Low levels of a power-law potential, bounded by tangent power laws

In the continuum in three dimensions, H = −∇² + V(r) (ħ = 1, mass ½), with V(r) = r³. A level (n,ℓ) has n radial nodes and angular momentum ℓ. Bound (0,0), (0,1), (1,0), (0,2), (1,1), (2,0), (0,4), (2,1) and (1,3), with errors relative to each level's kinetic energy.

Bounds are rounded outwards (lower ones down, upper ones up). Errors and gaps come from the printed numbers.

Here V′ = 3r² is positive, and V″ = 6r. If V is a convex function of h(r), each tangent c + a h lies below V and bounds every level from below, by min–max. Concavity gives upper bounds. Any contact radius t is valid. The tables round the best t, and give the tangent's a and c, the level in the potential a h, and the bound that results. Errors are measured from the middle of the node count's intervals, in the last table.

For h = r², rV″ − V′ = 3r² is positive, so V is convex in h. Then a = 1.5t and c = −0.5t³. The oscillator gives E ≥ c + M√a, with M = 4n + 2ℓ + 3. This is best where t³V′ = 3t⁵ equals 0.5M².
level | M | t | a | c | level of a h | lower | error
(0,0) | 3 | 1.08 | 1.620 | −0.630 | 3.818 | 3.18 | 13%
(0,1) | 5 | 1.33 | 1.995 | −1.176 | 7.062 | 5.88 | 8.4%
(1,0) | 7 | 1.52 | 2.2800 | −1.756 | 10.570 | 8.81 | 12%
(0,2) | 7 | 1.52 | 2.2800 | −1.756 | 10.570 | 8.81 | 6.2%
(1,1) | 9 | 1.68 | 2.5200 | −2.371 | 14.287 | 11.91 | 11%
(2,0) | 11 | 1.82 | 2.7300 | −3.014 | 18.175 | 15.16 | 12%
(0,4) | 11 | 1.82 | 2.7300 | −3.014 | 18.175 | 15.16 | 4.0%
(2,1) | 13 | 1.95 | 2.925 | −3.71 | 22.23 | 18.5 | 12%
(1,3) | 13 | 1.95 | 2.925 | −3.71 | 22.23 | 18.5 | 8.9%

For h = r⁴, rV″ − 3V′ = −3r² is negative, so V is concave in h. Then a = 0.75/t and c = 0.25t³. By scaling, E ≤ c + ε a^(1/3), where ε is a node-count bound for −∇² + r⁴.
level | ε | t | a | c | level of a h | upper | error
(0,0) | 3.7997 | 1.14 | 0.6579 | 0.370 | 3.305 | 3.68 | 11%
(0,1) | 7.1085 | 1.37 | 0.5474 | 0.643 | 5.815 | 6.46 | 7.2%
(1,0) | 11.645 | 1.59 | 0.4717 | 1.005 | 9.065 | 10.07 | 9.6%
(0,2) | 10.843 | 1.56 | 0.4808 | 0.949 | 8.494 | 9.45 | 5.5%
(1,1) | 16.033 | 1.75 | 0.42857 | 1.340 | 12.088 | 13.43 | 8.8%
(2,0) | 21.239 | 1.91 | 0.39267 | 1.742 | 15.553 | 17.30 | 9.5%
(0,4) | 19.302 | 1.85 | 0.40541 | 1.583 | 14.286 | 15.87 | 3.6%
(2,1) | 26.351 | 2 | 0.3750 | 2.000 | 19.002 | 21.1 | 9.9%
(1,3) | 25.472 | 2 | 0.37500 | 2.000 | 18.368 | 20.37 | 7.1%

A validated node count gives the true levels. They are shown with the gap between the best bounds above and the uncertified kinetic energy and mean radius:
level | E between | envelope gap | ⟨T⟩ | ⟨r⟩
(0,0) | 3.450 and 3.451 | 24% | 2.07 | 0.968
(0,1) | 6.191 and 6.192 | 16% | 3.72 | 1.24
(1,0) | 9.522 and 9.523 | 22% | 5.71 | 1.31
(0,2) | 9.149 and 9.150 | 12% | 5.49 | 1.45
(1,1) | 12.758 and 12.759 | 20% | 7.66 | 1.49
(2,0) | 16.369 and 16.370 | 22% | 9.82 | 1.57
(0,4) | 15.535 and 15.536 | 7.6% | 9.32 | 1.77
(2,1) | 19.917 and 19.918 | 22% | 12.0 | 1.70
(1,3) | 19.535 and 19.536 | 16% | 11.7 | 1.79

Of the eight steps between these levels in order of energy, the envelopes prove (0,0) < (0,1), (0,1) < (0,2), (1,0) < (1,1), (1,1) < (0,4) and (2,0) < (1,3). Convexity in r² itself (Baumgartner–Grosse–Martin) puts (1,0) above (0,2) and (2,1) above (1,3), in fact by 0.37 and 0.38.